7 repelling beads joined by 10 springs

Classical beads a to g move in three dimensions. Each of the springs ab, ag, bc, bd, bf, bg, cd, cf, de, fg has the energy r²/2, and each of the 21 pairs of beads adds 1/r³, r being their distance. Springs can cross. Enclose the lowest energy E₀.

Bounds are rounded outwards (lower ones down, upper ones up), the best c down, and energies in other dimensions up. Gaps come from the printed bounds.

For any w > 0, 1/r³ ≥ m(w) − wr²/2 with m = (5/2)(w/3)^(3/5), and equality at w = 3/r⁵. Giving each pair a weight w leaves Σ m(w) plus a quadratic form in the positions, with the matrix Ω = L − L(w), where L is the springs' graph Laplacian and L(w) that of the weights. So Ω ⪰ 0 proves E₀ ≥ Σ m(w).

Equal weights. The degrees are 2, 5, 3, 3, 1, 3, 3, and det(λ − L) = λ(λ⁶ − 20λ⁵ + 157λ⁴ − 612λ³ + 1227λ² − 1164λ + 385). Its lowest nonzero root, 0.6751, must cover the eigenvalue 7w of L(w), so w = 0.09644 (rounded down) and E₀ ≥ 6.67.

Paths. There are 10, 8, 3 pairs at graph distances D = 1, 2, 3. Try w = c/D⁵. By Cauchy–Schwarz a pair's r² is at most D times the sum of r² along a shortest path, so it loads each spring there by c/D⁴, shared equally among such paths. The eight heaviest loads, divided by c, are
bd: 1 + (7/2)/16 + (5/2)/81 = 1.2496
ab: 1 + (5/2)/16 + 1/81 = 1.1686
de: 1 + 2/16 + 3/81 = 1.162
bg: 1 + (3/2)/16 + 1/81 = 1.1061
cd: 1 + (3/2)/16 + (1/2)/81 = 1.0999
bc: 1 + (3/2)/16 = 1.0938
bf cf: 1 + 1/16 + (1/2)/81 = 1.0687
fg: 1 + 1/16 = 1.0625
Loads up to 1 keep Ω ⪰ 0, so c ≈ 0.800. The unrounded c gives m ≈ 1.1314, 0.1414, 0.0419 and E₀ ≥ 12.57. Testing Ω directly allows c = 0.8683, for 13.20.

Free weights. E is convex in the Gram matrix of the beads, so its minimum in 6 dimensions is easy to find, and its unrounded distances give the best w, here rounded down.
pairs | D | r | w | m
ab | 1 | 1.307 | 0.785 | 1.11838
ag | 1 | 1.247 | 0.995 | 1.28932
bc | 1 | 1.266 | 0.92 | 1.23010
bd | 1 | 1.334 | 0.708 | 1.05120
bf | 1 | 1.275 | 0.889 | 1.20506
bg | 1 | 1.277 | 0.884 | 1.20099
cd | 1 | 1.268 | 0.915 | 1.22608
cf | 1 | 1.264 | 0.928 | 1.23651
de | 1 | 1.289 | 0.843 | 1.16725
fg | 1 | 1.262 | 0.935 | 1.24209
ac | 2 | 2.573 | 0.0266 | 0.14676
ad | 2 | 2.344 | 0.0423 | 0.19385
af | 2 | 2.202 | 0.0579 | 0.23403
be | 2 | 2.577 | 0.0263 | 0.14576
ce | 2 | 2.427 | 0.0356 | 0.17480
cg | 2 | 2.191 | 0.0594 | 0.23765
df | 2 | 2.236 | 0.0536 | 0.22344
dg | 2 | 2.610 | 0.0247 | 0.14037
ae | 3 | 3.339 | 0.00723 | 0.06717
ef | 3 | 3.516 | 0.00558 | 0.05750
eg | 3 | 3.846 | 0.00356 | 0.04391
Ω has the diagonal 0.086, 0.788, 0.115, 0.413, 0.079, 0.131, 0.098, and exact elimination finds only the positive pivots 0.09, 0.250, 0.106, 0.144, 0.0005, 0.003. So E₀ ≥ 13.6322. Weights of 14 digits (<0.01 s) give 13.638185, and with the best of 150 descents in 3D,
13.638185 ≤ E₀ ≤ 13.638186.

Relative to the upper bound, the gap is 51% with equal weights, 7.8% with paths, 3.2% with the best c and under 0.0001% with free weights. The relaxed optimum spans 2 dimensions (numerically), with Σx² = 10.7, 3.67 along its principal axes. In a ground state the form ½ Σ Ω_ij x_i·x_j of the 14-digit weights can't exceed their gap, 1×10⁻⁶. Past its lowest 3, the eigenvalues of that Ω exceed 0.045, so the squared distances from a plane sum to at most 5×10⁻⁵. In 1D the best found is 19.475.